Bose–Hubbard model on the square tube at fixed chemical potential: moment bootstrap

Each site of the infinite square tube (four legs, joined by a ring of rungs at every step) holds any number of bosons, n = b†b. A site has 2 leg bonds and 2 rung bonds.
H = −Σ_leg (b_i†b_j + h.c.) − ½ Σ_rung (b_i†b_j + h.c.) + 4 Σ n_i(n_i − 1) − 8 Σ n_i.
Bound e, the lowest energy per site over all particle numbers.

Bounds and proved ranges are rounded outwards (lower ends down, upper ends up). Gaps come from the rounded bounds.

For a first lower bound, dropping (b_i − b_j)†(b_i − b_j) ≥ 0 from every bond leaves 4n(n − 1) − 11n on each site. For n = 0, 1, 2, … this convex function starts 0, −11, −14, −9, 4, so e ≥ −14.

Trial states give the upper bounds −10.768 from a mean-field product with ⟨n⟩ = 1.73 and |⟨b⟩| = 1.14; −10.841 from a product of clusters of 3 sites; −10.837, −10.888, −10.926 and −10.932 from matrix-product states of bond dimension 2, 4, 8 and 12.

The bootstrap works with the moments of a large periodic lattice's ground state, which stays a ground state when averaged over the space group, complex conjugation and the global phase. Let 1 be a neighbour of site 0 across a leg bond and 2 be a neighbour across a rung bond, and average over the choices. Then
e = −8⟨n⟩ + 4⟨b†²b²⟩ − 2⟨b₀†b₁⟩ − ⟨b₀†b₂⟩.
Minimizing this under constraints that the ground state obeys gives a lower bound. For any operators O, the matrix ⟨O†O′⟩ is positive (positivity), and ⟨[H, O]⟩ = 0 (stationarity). As no O can lower the energy, the matrix G(O, O′) = ½⟨O†[H, O′] + O′†[H, O]⟩ is positive too (stability). For example,
G(b, b) = 8⟨n⟩ − 8⟨b†²b²⟩ + 2⟨b₀†b₁⟩ + ⟨b₀†b₂⟩
G(b†, b†) = −8 + 8⟨n⟩ + 8⟨b†²b²⟩ − 2⟨b₀†b₁⟩ − ⟨b₀†b₂⟩
G(n, n) = 2⟨b₀†b₁⟩ + ⟨b₀†b₂⟩
G(b², b²) = 8⟨b†²b²⟩ − 16⟨b†³b³⟩ + 4⟨b₀†²b₀b₁⟩ + 2⟨b₀†²b₀b₂⟩
G(b†b², b†b²) = −16⟨b†³b³⟩ − 8⟨b†⁴b⁴⟩ + 4⟨b₀†²b₀b₁⟩ + 2⟨b₀†²b₀b₂⟩ + 2⟨b₀†³b₀²b₁⟩ + ⟨b₀†³b₀²b₂⟩
G(b†², b†²) = −16 + 64⟨n⟩ + 88⟨b†²b²⟩ + 16⟨b†³b³⟩ − 8⟨b₀†b₁⟩ − 4⟨b₀†b₂⟩ − 4⟨b₀†²b₀b₁⟩ − 2⟨b₀†²b₀b₂⟩
G(b, b†b²) = −8⟨b†³b³⟩ + 2⟨b₀†²b₀b₁⟩ + ⟨b₀†²b₀b₂⟩

The first rung is positivity for the operators 1, b₀², b₀³, and b, b† and n on site 0 and its 4 neighbours. Later rungs add stationarity and stability, which grow with the moments in use, and these groups of operators with their adjoints (not counting any that the first rung has):
hops (8 operators): b_i†b_j, n_j on bonds at site 0
far (46 operators): b within four steps
two-step (26 operators): b_i†b_k for two-step paths that contain site 0
cubics (42 operators): b_i, n_i b_i, n_i b_j, b_i†b_j² on the hops' bonds
pairs (17 operators): b_i², b_i b_j there
quartics (25 operators): b_i†²b_i², b_i†²b_i b_j, n_i n_j there
integers: ⟨O†(n₀ − m)(n₀ − m − 1)O′⟩ is positive, for m = 0…3 and O of degree 2 or less
Each dual certificate is checked in interval arithmetic. Its residual is controlled by a priori bounds ⟨b†ᵏbᵏ⟩ ≤ 2.4, 3.3, 3.3, 2.2, … for k = 1, 2, …, which follow from G(bᵏ, bᵏ) ≥ 0.

Each row keeps the earlier constraints. Where there was a choice, the first column shows the gap that each candidate would leave, and the best was taken. Gaps to −10.932 are relative to the size of the best trial state's hopping energy, which is 4.02.
gap if added | added | moments | largest matrix | e ≥ | gap | seconds (other candidates excluded)
– | first rung | 13 | 6 | −14.063 | 78% | 0.03
– | stationarity and stability | 21 | 6 | −14.063 | 78% | 0.02
hops 17%, far 78%, two-step 43%, cubics 26%, pairs 78%, quartics 53%, integers 76% | hops | 95 | 14 | −11.604 | 17% | 0.05
far 17%, two-step 12%, cubics 12%, pairs 13%, quartics 9.3%, integers 17% | quartics | 224 | 39 | −11.305 | 9.3% | 0.2
far 9.3%, two-step 6.4%, cubics 8.4%, pairs 9.3%, integers 8.7% | two-step | 450 | 65 | −11.188 | 6.4% | 0.5
far 6.3%, cubics 5.6%, pairs 6.4%, integers 6.1% | cubics | 678 | 65 | −11.156 | 5.6% | 1
far 3.8%, pairs 5.5%, integers 5.0% | far | 1072 | 65 | −11.086 | 3.8% | 4
pairs 3.8%, integers 3.5% | integers | 1092 | 65 | −11.074 | 3.5% | 4
– | pairs | 1092 | 65 | −11.074 | 3.5% | 4
The last rung has 134 stationarity equations. Its gap is 12%* without quartics, 10% without stability, 5.9% without hops, 5.9% without cubics, 5.0% without two-step, 5.0% without far, 3.8% without integers, 3.8% without stationarity and still 3.5% without pairs. An asterisk means that the solver stalled short of the optimum, and the entry is the best that was certified with those constraints or some of them.

Some optimal moments of the first and last rungs follow. They are uncertified, and quantities at an optimum use their unrounded values. Extremizing a moment on the last rung, with the energy held below the best trial state's, proves a range for it. A dash marks a first-rung moment that isn't in e, or a range that wasn't calculated.
moment | first rung | last rung | proved range
⟨n⟩ | 1.88 | 1.74 | 1.63 to 1.85
⟨b†²b²⟩ | 1.64 | 1.72 | 1.46 to 2.00
⟨b₀†b₁⟩ | 1.88 | 1.36 | 1.20 to 1.48
⟨b₀†b₂⟩ | 1.875 | 1.297 | –
⟨n₀n₁⟩ | – | 2.939 | –
⟨b†³b³⟩ | – | 0.667 | –
At the last optimum, G(b, b†b²)² ≤ G(b, b) G(b†b², b†b²) reads 0.0710² ≤ 4.20 × 2.14. The density is strictly between 1 and 2, which excludes a Mott insulator of integer filling. In all, −11.074 ≤ e ≤ −10.932. Fitted to the last rung's moments, the operator A ≈ b₀ + 1.07n₀b₀ − 0.82 Σ_leg b_j − 0.39 Σ_rung b_j + 0.21n₀ Σ_leg b_j + 0.11n₀ Σ_rung b_j − 0.27 Σ_leg n_j b_j − 0.14 Σ_rung n_j b_j has ⟨A†A⟩ = 0.039 before rounding, against 1.7 for its first term alone, so its square is a nearly tight constraint.

With stationarity, stability, hops, quartics and two-step added, at other chemical potentials:
coefficient of Σ n | e ≥ | trial state's e | ⟨n⟩
−4 | −5.25 | −5.05 | 0.98 to 1.38
−6 | −7.95 | −7.72 | 1.23 to 1.65
−10 | −14.94 | −14.66 | 1.76 to 2.16
−12 | −19.20 | −18.91 | 2.02 to 2.42